Bounds on the lowest ²Σ⁺ and ⁴Σ⁺ levels of LiHe₃⁶⁺ (line, R = 1 bohr)

Three electrons move in the continuum around fixed nuclei: Li, He(1), He(2) and He(3) lie on a line in that order, with spacing R, where R = 1. In atomic units Ĥ = h₁ + h₂ + h₃ + 1/r₁₂ + 1/r₁₃ + 1/r₂₃, with h = −∇²/2 − 3/r_Li − 2/r_He(1) − 2/r_He(2) − 2/r_He(3). Energies omit the nuclear repulsion, 2·4/1 + 6/1 + 4/2 + 6/2 + 6/3 = 21. The point group is C∞v, of whose rotations about the z axis only multiples of 45° are used to sort the states. In each of the sectors ²Σ⁺ (totally symmetric) and ⁴Σ⁺, the levels are E₀ ≤ E₁ ≤ …, with each multiplet counted once. Enclose E₀.

Bounds are rounded outwards (lower ones and ρ down, upper ones up). Percentage gaps come from the printed numbers.

The simplest bound unites the centres. With the hydrogen-like g_A = −∇²/2 − 9/r_A, h = (1/3)g_Li + (2/9)g_He(1) + (2/9)g_He(2) + (2/9)g_He(3), so dropping the repulsion and filling each g's shells gives at least −91.125 for doublets (1s² 2s) and −60.75 for quartets (1s 2s 2p). The states of h below −1.98 are counted by the eigenvalues above 1 of its Birman–Schwinger kernel. Expanding that in 2024 Sturmians, with a bound on the rest, shows that eigenvalue number 27 is at most 0.976, so there are only 26: 10×σ + 5×π + 2×δ + φ. Gaussian orbitals |i⟩ approximate those, and δ + 5×σ + 3×π more allow for correlation. Bounds on their residuals prove h ≥ Σ eᵢ|i⟩⟨i| − 1.98(1 − P), where P projects on all 39. These are the main ones used below, with their radius about the centre of charge, their mean inverse distance from each kind of centre (which shows where they sit) and their e:

orbital | √⟨r²⟩ | ⟨1/r_Li⟩ | ⟨1/r_He(1)⟩ | ⟨1/r_He(2)⟩ | ⟨1/r_He(3)⟩ | e
1σ | 1.14 | 2.22 | 1.59 | 0.76 | 0.42 | −8.622
2σ | 1.08 | 1.21 | 1.16 | 1.74 | 0.85 | −7.547
3σ | 1.31 | 1.03 | 1.41 | 1.13 | 1.24 | −6.243
4σ | 1.58 | 0.66 | 0.95 | 1.33 | 1.57 | −4.740
1π | 1.3 | 0.75 | 0.97 | 0.80 | 0.51 | −4.670
5σ | 1.8 | 0.68 | 0.79 | 0.64 | 0.44 | −3.783
1δ | 1.9 | 0.52 | 0.62 | 0.57 | 0.44 | −3.000
1φ | 2.7 | 0.38 | 0.43 | 0.41 | 0.35 | −2.037

Without repulsion a configuration has its bare energy, the sum of its e. Bazley's projection restores part of the repulsion: by Cauchy–Schwarz, 1/r₁₂ is at least the operator that is (Q r₁₂ Q)⁻¹ on a set Q of orbital pairs and 0 elsewhere. One use of it is to split Ĥ into pairs, as half the sum of hᵢ + hⱼ + 2/rᵢⱼ. Each term is then above −14.948 (³Σ⁺) as a triplet and −15.181 (¹Σ⁺) as a singlet. That gives (3/4)(−14.948 − 15.181) ≥ −22.597 for doublets, which have on average 3/2 pairs of each kind, and (3/2)(−14.948) ≥ −22.422 for quartets, whose three pairs are all triplets. With the three projected repulsions kept together, a state with an electron outside P is only known to lie above the other two electrons' bound plus that electron's −1.98. That is a ceiling on the bounds, at −16.061 − 1.98 = −18.041 for doublets and −15.534 − 1.98 = −17.514 for quartets. With all pairs in Q, the sectors with the lowest bounds are:

sector | lowest configuration | bare | configurations | E₀ ≥
²Σ⁺ | (1σ)² 2σ | −8.622 − 8.622 − 7.547 = −24.791 | 2473 | −22.092
²Π | (1σ)² 1π | −8.622 − 8.622 − 4.670 = −21.914 | 3372 | −19.333
²Δ | (1σ)² 1δ | −8.622 − 8.622 − 3.000 = −20.244 | 2411 | −18.054
²Φ | (1σ)² 1φ | −8.622 − 8.622 − 2.037 = −19.281 | 1566 | ceiling
⁴Σ⁺ | 1σ 2σ 3σ | −8.622 − 7.547 − 6.243 = −22.412 | 1028 | −20.442
⁴Π | 1σ 2σ 1π | −8.622 − 7.547 − 4.670 = −20.839 | 1583 | −18.845
⁴Δ | 1σ 2σ 1δ | −8.622 − 7.547 − 3.000 = −19.169 | 1108 | −17.533
⁴Φ | 1σ 2σ 1φ | −8.622 − 7.547 − 2.037 = −18.206 | 715 | ceiling
⁴Σ⁻ | 1σ (1π)² | −8.622 − 4.670 − 4.670 = −17.962 | 753 | ceiling

The next bare energies in ²Σ⁺ are 1σ (2σ)² at −23.716, (1σ)² 3σ at −23.487 and 1σ 2σ 3σ at −22.412. The next bare energies in ⁴Σ⁺ are 1σ 2σ 4σ at −20.909, 1σ 2σ 5σ at −19.952 and 1σ 3σ 4σ at −19.605. With Q limited to pairs of the lowest orbitals (36 s in all), the ceiling and the first two levels' bounds are:

orbitals | ²Σ⁺ ceiling | E₀ ≥ | E₁ ≥ | ⁴Σ⁺ ceiling | E₀ ≥ | E₁ ≥
2 | −18.148 | −22.412 | −22.340 | −17.570 | −21.834 | −20.331
3 | −18.126 | −22.268 | −21.461 | −17.536 | −20.599 | −20.297
4 | −18.119 | −22.245 | −21.406 | −17.529 | −20.520 | −19.333
8 | −18.110 | −22.231 | −21.395 | −17.528 | −20.519 | −19.332
12 | −18.092 | −22.198 | −21.374 | −17.525 | −20.509 | −19.092
18 | −18.088 | −22.188 | −21.360 | −17.523 | −20.491 | −19.060
26 | −18.083 | −22.179 | −21.351 | −17.522 | −20.481 | −19.038
33 | −18.065 | −22.140 | −21.328 | −17.518 | −20.470 | −19.026
39 | −18.041 | −22.092 | −21.283 | −17.514 | −20.442 | −18.971

For a normalized ψ of K symmetrized correlated Gaussians, λ = ⟨Ĥ⟩ is an upper bound and r = (Ĥ − λ)ψ is the residual. If λ < ρ ≤ E₁, then (Ĥ − E₀)(Ĥ − ρ) ≥ 0, which gives Temple's E₀ ≥ λ − ‖r‖²/(ρ − λ). Even with half its kinetic energy, h is certified to stay above −15.5. So with T the electrons' kinetic energy and any s > 0, Ĥ + c ≥ (T + s)/2 for c = 46.5 + s/2. Dividing the product by Ĥ + c discounts the residual's short wavelengths, and gives the weighted bound E₀ ≥ λ − μ(ρ + c)/(ρ − λ) for a certified μ ≥ 2⟨r|(T + s)⁻¹|r⟩. Both norms are rounded up far enough to cover the rounding of λ.

²Σ⁺ has ρ = −21.283, s = 10 and c = 51.5:

K | λ | ‖r‖² | μ | Temple's bound | weighted bound | seconds
4 | −21.322 | 37.6 | 0.622 | −985.5 | −503.245 | 0.2
8 | −21.630 | 29.6 | 0.376 | −107.0 | −54.373 | 0.4
16 | −21.797 | 26.0 | 0.231 | −72.4 | −35.378 | 1
32 | −21.893 | 18.8 | 0.109 | −52.8 | −27.293 | 2.7
64 | −21.942 | 11.6 | 0.0462 | −39.6 | −24.061 | 8.6
128 | −21.960 | 7.36 | 0.0135 | −32.9 | −22.563 | 31
256 | −21.966 | 3.76 | 0.00357 | −27.48 | −22.124 | 120

In the last row ρ − λ = 0.683, so the weighted bound subtracts 0.00357·30.217/0.683 ≤ 0.158.

⁴Σ⁺ has ρ = −18.971, s = 10 and c = 51.5:

K | λ | ‖r‖² | μ | Temple's bound | weighted bound | seconds
4 | −19.825 | 38.6 | 0.699 | −65.1 | −46.451 | 0.1
8 | −20.144 | 29.2 | 0.342 | −45.1 | −29.629 | 0.3
16 | −20.282 | 23.7 | 0.173 | −38.4 | −24.575 | 0.9
32 | −20.356 | 14.3 | 0.0632 | −30.7 | −21.841 | 2.3
64 | −20.381 | 9.07 | 0.0207 | −26.82 | −20.859 | 7.9
128 | −20.390 | 5.15 | 0.00532 | −24.02 | −20.512 | 30
256 | −20.3923 | 2.62 | 0.00116 | −22.24 | −20.4189 | 120

In the last row ρ − λ = 1.4213, so the weighted bound subtracts 0.00116·32.529/1.4213 ≤ 0.0266.

Here are the lower bounds together. In brackets is each one's gap to the best upper bound, relative to the ionization energy (the ion's ground energy, from a separate trial function, less this level's upper bound: −15.998 + 21.966 = 5.968 for ²Σ⁺) and the mean electron repulsion (1.926 for ⁴Σ⁺).

method | ²Σ⁺ | ⁴Σ⁺
united centres | −91.125 (1159%) | −60.75 (2095%)
bare | −24.791 (47%) | −22.412 (105%)
pairs | −22.597 (11%) | −22.422 (105%)
Bazley, 39 orbitals | −22.092 (2.1%) | −20.442 (2.6%)
Temple | −27.48 (92%) | −22.24 (96%)
weighted | −22.124 (2.6%) | −20.4189 (1.4%)
E₀ ∈ | [−22.092, −21.966] | [−20.4189, −20.3923]

⁴Σ⁺ − ²Σ⁺ is in [1.5471, 1.6997], and the first row whose bound on ⁴Σ⁺ proves that order is "Bazley, 39 orbitals". Adding 21 for the centres puts ²Σ⁺ above −1.092, at least 8.130 above separated ground-state Li⁺ + He⁺ + He²⁺ + He²⁺ (at most −(3 − 5/16)² − 2 ≤ −9.222, by a screened 1s² trial function). Adding 21 for the centres puts ⁴Σ⁺ above 0.581, at least 9.081 above separated ground-state Li²⁺ + He⁺ + He⁺ + He²⁺ (−9/2 − 2 − 2 = −8.5). The lowest doublet is ²Σ⁺, as the same methods give ²Π ≥ −19.333, ²Δ ≥ −18.054 and at least −18.041 in every other sector. The lowest quartet is ⁴Σ⁺, as the same methods give ⁴Π ≥ −18.845, ⁴Δ ≥ −17.533 and at least −17.514 in every other sector. The last trial functions have these means, which are not bounds (Σ runs over the electrons or their pairs, and equivalent centres are averaged):

state | kinetic energy | r₁₂ | Σ1/rᵢⱼ | Σ1/r_Li | Σ1/r_He(1) | Σ1/r_He(2) | Σ1/r_He(3)
²Σ⁺ | 9.405 | 1.61 | 2.552 | 4.962 | 3.990 | 3.459 | 2.069
⁴Σ⁺ | 10.896 | 1.89 | 1.926 | 4.336 | 3.904 | 3.441 | 2.757